Rydberg blockade on a 19-site patch of the maple-leaf lattice, at detuning Δ = 4

19 atoms sit on a triangular grid of spacing 1 (dots are empty):
 1   2   3   4   .
   5   6   7   .   .
 8   .   9  10  11
  12  13  14  15  16
 .  17  18   .   .
   .  19   .   .   .
A radius of 1.3 blockades 35 pairs. No such pair may be doubly excited. In units of half the Rabi frequency, H = −Σ σˣᵢ − Δk on the allowed configurations, where k counts excited atoms and Δ = 4. Bound the lowest energy E₀.

Bounds, including those on Hψ/ψ, ⟨k⟩ and the cliques' levels, are rounded outwards (lower ones down, upper ones up). Widths come from the printed bounds.

Keeping the blockade only inside the cliques {1}, {2,5,6}, {3,4,7}, {8,12}, {9,10,14}, {11,15,16}, {13,17,18}, {19} enlarges the space, which can only lower the energy. Each clique is then a superatom whose drive grows as √size, with lowest level −(4 + √(16 + 4×3))/2 > −4.646, −(4 + √(16 + 4×2))/2 > −4.45 and −(4 + √(16 + 4×1))/2 > −4.237, so E₀ ≥ −5×4.646 − 4.45 − 2×4.237 = −36.154.

Off-diagonal elements are ≤ 0, so E₀ ≥ min Hψ/ψ for any ψ > 0 (Barta). The N(k) configurations with k excitations leave at most F(k) atoms free to be excited. Take ψ = 1.9ᵏ. Then Hψ/ψ (last column) is lowest for an excited set that leaves the most free:
k | N | such a set | its free atoms | F | −k/1.9 − 4k − 1.9F ≥
0 | 1 | {} | {1…19} | 19 | −36.1
1 | 19 | {1} | {3,4,6…19} | 16 | −34.93
2 | 136 | {1,8} | {3,4,6,7,9,10,11,13…19} | 14 | −35.66
3 | 465 | {1,4,6} | {8,10…19} | 11 | −34.48
4 | 795 | {1,4,6,8} | {10,11,13…19} | 9 | −35.21
5 | 652 | {1,4,6,8,16} | {10,13,14,17,18,19} | 6 | −34.04
6 | 223 | {1,4,6,8,10,16} | {13,17,18,19} | 4 | −34.76
7 | 22 | {1,4,6,8,10,13,16} | {19} | 1 | −33.59
8 | 1 | {1,4,6,8,10,13,16,19} | {} | 0 | −36.22
So this ψ gives E₀ ≥ −36.22. From above, ψ = 11.2ᵏ weights the rows by N×125.44ᵏ, mostly k = 6 (1.2%), k = 7 (14.7%) and k = 8 (84.0%). The unrounded weights give ⟨k⟩ ≥ 7.827, so E₀ ≤ −(4 + 2/11.2)⟨k⟩ ≤ −32.70.

Now let ψ be any function of k. Barta gives E₀ ≥ −34.67 if every ratio r(k) = ψ(k+1)/ψ(k) has F(k)r(k) ≤ 34.67 − 4k − k/r(k−1). Rounding each down:
  r(0) = 34.67/19 → 1.824
  r(1) = (34.67 − 4 − 1/1.824)/16 → 1.882
  r(2) = (34.67 − 8 − 2/1.882)/14 → 1.829
  r(3) = (34.67 − 12 − 3/1.829)/11 → 1.911
  r(4) = (34.67 − 16 − 4/1.911)/9 → 1.841
  r(5) = (34.67 − 20 − 5/1.841)/6 → 1.992
  r(6) = (34.67 − 24 − 6/1.992)/4 → 1.914
  r(7) = (34.67 − 28 − 7/1.914)/1 → 3.012
and finally 34.67 − 32 − 8/3.012 ≈ 0.014 ≥ 0. This is a tridiagonal eigenproblem with squared off-diagonals (k+1)F(k) = 19, 32, 42, 44, 45, 36, 28, 8. Rayleigh's upper bound replaces F(k) by its mean (k+1)N(k+1)/N(k), giving 19, 2²×136/19 ≈ 28.6, 3²×465/136 ≈ 30.8, 4²×795/465 ≈ 27.4, 5²×652/795 ≈ 20.5, 6²×223/652 ≈ 12.3, 7²×22/223 ≈ 4.83, 8²×1/22 ≈ 2.91.

Barta's and Rayleigh's bounds, each optimized separately, with parameters counted after symmetry and widths relative to the 1.89385 that driving provably gains below −32:
  ψ(k), from the two tridiagonal eigenvalues (8 parameters): [−34.6636, −32.7130], 103%
  a factor per excited atom (19 parameters, 0.1 s): [−34.2705, −33.8936], 20%
  × a function of k (26 parameters, 0.2 s): [−33.9655, −33.8936], 3.8%
  × a factor per free atom (41 parameters, 1 s): [−33.8955, −33.8938], 0.090%
  × pair factors at distance 2 in the blockade graph (77 parameters, 5 s): [−33.89449, −33.89385], 0.034%
  eigenvector (all 2314 configurations): [−33.89386, −33.89385]

Eigenvectors also give E₀ ≥ −32.0071 at Δ = 3.75 and −35.7924 at 4.25. By concavity in Δ, the ground state's ⟨k⟩ lies between 4(33.89385 − 32.0071) = 7.547 and 4(35.7924 − 33.89385) = 7.5942. So a measurement finds the one maximum independent set with probability ≥ ⟨k⟩ − 7 ≥ 0.547 (numerically 0.64).